Extended Bose–Hubbard model on the honeycomb lattice at filling 1/2

Each site of the infinite honeycomb lattice holds any number of bosons, n = b†b. A site has 3 neighbours.
H = −Σ_⟨ij⟩ K_ij + 6 Σ_⟨ij⟩ n_i n_j + Σ u_i, with K_ij = b_i†b_j + h.c. and u = 15n(n − 1).
Bound e, the lowest energy per site at mean density ⟨n⟩ = 1/2.

Bounds and percentage ranges are rounded outwards (lower ends down, upper ends up). Gaps and other percentages come from the printed numbers.

Anderson's bound writes H as a sum of overlapping cluster Hamiltonians h, each at least its lowest level. Single bonds need no chemical potential here. Each h conserves N = Σ n, so small N can be diagonalized (levels at or near the minimum are rounded down, to certified floors). For the tail of large N, h is bounded by a sum of one-site floors, since ±K_ij ≤ n_i + n_j, and n_i n_j ≥ 0.
A bond has h = −K₁₂ + 6n₁n₂ + (1/3)(u₁ + u₂). On |1, 1⟩, |2, 0⟩ (symmetrized) it is [6, −2; −2, 10]. For N = 0…2 the lowest levels are 0, −1.0001, 5.172. For whole n the floor is 5n² − 6n ≥ 9n − 10 on each end, so h ≥ 9N − 20, which is at least 7 from N = 3 on. So e ≥ 3/2 × (−1.0001) ≥ −1.501.

Trial states bound e from above. The best Gutzwiller product of one-site states that was found has n = 1 on 1 of 2 sites, and n = 0 on 1 of 2 sites. On-site energy 0, neighbours' interaction 0 and hopping 0 give, allowing 0.001 for rounding errors, e ≤ 0.001. Products of clusters of 2 sites, holding 1/3 of the bonds, give −0.041. Those of 4 sites, holding 1/2 of the bonds, give −0.062.

In the table, a cluster's bonds first have equal weights within a class, each with its share of its ends. Then each u, n, K_ij and n_i n_j gets its own weight. The chemical potential is optimized for every entry. Sectors up to the listed N are certified one by one, on symmetric states, which hold the lowest level by Perron–Frobenius. A star is all the bonds at one site. A double star is a bond and every bond that touches it. A ball of radius 2 has the sites within two steps of one, and their bonds. Gaps from the reweighted bounds to −0.062 are relative to T = 0.125, the size of the hopping energy in the cluster product.
clusters | sites | N ≤ | states in the largest sector | e ≥ (equal) | e ≥ (reweighted) | gap | seconds
bonds | 2 | 24 | 13 | −1.501 | −1.501 | 1151% | 0.08
stars | 4 | 6 | 23 | −0.244 | −0.244 | 146% | 0.08
double stars | 6 | 9 | 364 | −0.234 | −0.179 | 94% | 0.4
hexagons | 6 | 9 | 185 | −0.315 | −0.315 | 202% | 0.09
balls of radius 2 | 10 | 17 | 116356 | −0.207 | −0.138 | 61% | 58

Once averaged over the lattice's symmetries, a state has the same ⟨n⟩, ⟨u⟩ and ⟨K⟩ throughout each class, and reweighting exploits that. The optimum of the equally weighted balls of radius 2 has these uncertified averages:
part | averages | its best share of the class's u or K
α: 1 site of degree 3 | ⟨n⟩ = 0.50, ⟨u⟩ = 0.009 | 0.34
β: 3 sites of degree 3 | ⟨n⟩ = 0.50, ⟨u⟩ = 0.007 | 0.47
γ: 6 sites of degree 1 | ⟨n⟩ = 0.50, ⟨u⟩ = 0.008 | 0.19
3 bonds α–β | ⟨K⟩ = 0.18 | 0.52
6 bonds β–γ | ⟨K⟩ = 0.32 | 0.48
After reweighting, ⟨u⟩ = 0.006 on sites and ⟨K⟩ = 0.20 on bonds. Leaving the weights of n, of u or of the bonds unoptimized gives −0.183, −0.142 or −0.207. With all weights free, also making equivalent sites agree on every P(n) up to n = 4 adds nothing visible. At the reweighted optimum (−0.138) the 10-site cluster has N = 3 and 7 with weights 0.50 and 0.50, and P(n) ≈ 0.500, 0.500, <0.001, … on a site of degree 3, against 0.500, 0.500, <0.001, … in the cluster product. Thus −0.138 ≤ e ≤ −0.062, and the Gutzwiller bound is too high by 50% to 112% of T.

With the hopping scaled by s, using reweighted double stars (the Gutzwiller bound stays at 0.001):
s | e ≥
1/4 | −0.010
1/2 | −0.038
3/4 | −0.093
5/4 | −0.303
3/2 | −0.464
2 | −0.886
As e is concave in s, the true hopping energy at s = 1 is at least (−0.464 + 0.062)/0.5 = −0.804 and at most (−0.062 + 0.01)/0.75 < −0.069.